The monomer–dimer gas on the kagome lattice with two types of bond

The infinite kagome lattice has sites A, B and C in each cell (r₁,r₂). With a bare letter meaning cell 0, the bonds of type 1 are the translates of A–B, A–B(−1,0), A–C and A–C(0,−1); those of type 2 are the translates of B–C and B–C(1,−1). Dimers cover bonds, no two sharing a site, with activity 2z on type 1 and z on type 2, where z = 1/2. Bound the pressure p = lim (ln Z)/N per site.

Bounds are rounded outwards (lower ones down, upper ones up). Gaps and percentages come from the printed numbers.

By Heilmann–Lieb the matching polynomial's roots are real, with squares x ≤ 4×6 = 24, as a path continues along bonds of total weight at most 6. So p is the mean of g(x) = ½ ln(1 + (1/2)x), whose derivatives alternate in sign. By Godsil, ⟨xᵏ⟩ counts closed walks of length 2k on the tree of self-avoiding paths, each outward step weighted by its activity over z.

From A, the paths of 1, 2, … steps weigh 8, 32, 160, 688, 3184, and the closed walks of 2, 4, … steps 8, 8² + 4×2×4 = 96, 8³ + 2×8×32 + 4×2×4² + 160 = 1312, then 19200 and 293088.
From B or C, the paths of 1, 2, … steps weigh 6, 34, 138, 658, 2906, and the closed walks of 2, 4, … steps 6, 6² + 2×2×6 + 2×5 = 70, 6³ + 2×6×34 + 2×2×6² + 2×5² + 138 = 956, then 14022 and 214516.
With two rings of 3 bonds per cell, of total weight 8, the mean first departs from that on the tree of all non-reversing paths at k = 3: 3272/3 − 6×8/3 = 3224/3.

For k = 0, 1, …, the moments mₖ = ⟨xᵏ⟩ begin 1, 20/3, 236/3, 3224/3, 15748, 722120/3, 11355512/3, 182268848/3. The means of (24 − x)xᵏ begin 52/3, 244/3, 2440/3, 10044, 411736/3, 5975368/3.

A Gauss, Radau or Lobatto rule replaces the spectrum by a few weighted nodes with the same moments up to order K, fixing none, one or both ends of x's range as nodes. The others are the roots of a polynomial that is orthogonal under the weight which vanishes at those ends. The rule integrates a Hermite interpolant of g, whose remainder has one sign, so rules with a node at 0 give lower bounds and the others upper bounds.
K = 1: Lobatto gives (13/18) g(0) + (5/18) g(24), so p ≥ 0.356.
   Gauss gives g(20/3), so p ≤ 0.734.
K = 2: Radau gives (77/177) g(0) + (100/177) g(59/5), so p ≥ 0.545.
   Radau gives (676/753) g(61/13) + (77/753) g(24) ≈ 0.5422 + 0.1311, so p ≤ 0.674.
K = 3: Lobatto gives (23/60) g(0) + (61/105) g(10) + (1/28) g(24) ≈ 0 + 0.520 + 0.046, so p ≥ 0.566.
   Gauss, from the roots of 77x² − 1238x + 2196, gives 0.6142 g(2.030) + 0.3858 g(14.05) ≈ 0.215 + 0.402, so p ≤ 0.617.
K = 4: Radau, from the roots of 549x² − 11501x + 47213, gives 0.29076 g(0) + 0.43288 g(5.604) + 0.27636 g(15.34) ≈ 0 + 0.289 + 0.298, so p ≥ 0.587.
   Radau, from the roots of 4209x² − 60719x + 87413, gives 0.561892 g(1.62200) + 0.42509 g(12.804) + 0.013018 g(24) ≈ 0.166848 + 0.425462 + 0.016695, so p ≤ 0.610.
K = 5: Lobatto, from the roots of 87413x² − 1683844x + 6043651, gives 0.2682 g(0) + 0.4097 g(4.771) + 0.3175 g(14.49) + 0.004611 g(24) ≈ 0 + 0.2498 + 0.3349 + 0.0059, so p ≥ 0.5906.
   Gauss, from the roots of 41183x³ − 1048768x² + 6532565x − 5305348, gives 0.4477 g(0.9523) + 0.34455 g(8.3901) + 0.2077 g(16.12) ≈ 0.0872 + 0.2839 + 0.2289, so p ≤ 0.6000.

Gaps are relative to the last row's midpoint, p ≈ 0.596, and some odd K are skipped.
K | p ≥ | p ≤ | gap/p
6 | 0.5944 | 0.5987 | 0.72%
7 | 0.5950 | 0.5970 | 0.34%
8 | 0.59580 | 0.59669 | 0.15%
10 | 0.59608 | 0.59629 | 0.035%
12 | 0.596147 | 0.596193 | 0.0077%
13 | 0.596153 | 0.596176 | 0.0039%
These rules and 13 exact moments took 0.2 s. The Mayer series begins 5/3 − 59/12 + 403/18 − 3937/32 ≈ −103.9, with growing terms. Over a range of z, K = 8 gives:
z | p ≥ | p ≤
1/8 | 0.263287 | 0.263292
1/4 | 0.409583 | 0.409673
1/2 | 0.59580 | 0.59669
1 | 0.8162 | 0.8211
2 | 1.062 | 1.080
5 | 1.413 | 1.465

The covered share of the sites is ρ = ⟨zx/(1 + zx)⟩. Its derivatives in x alternate too, and the rules without the top node are Padé approximants. These are the first few.
ρ ≤ 20z/(3 + 20z) ≤ 0.7693
ρ ≥ 100z/(15 + 177z) ≥ 0.4830
ρ ≤ (1540z + 6588z²)/(231 + 3714z + 6588z²) ≤ 0.6472
ρ ≥ (10980z + 100456z²)/(1647 + 34503z + 141639z²) ≥ 0.5635
ρ ≤ (823660z + 11256172z² + 15916044z³)/(123549 + 3146304z + 19597695z² + 15916044z³) ≤ 0.6075
K = 13 gives 0.59233 ≤ ρ ≤ 0.59253. The Bethe approximation, which ignores rings, gives p ≈ 0.5997, and that lies 0.59% of p above the upper bound.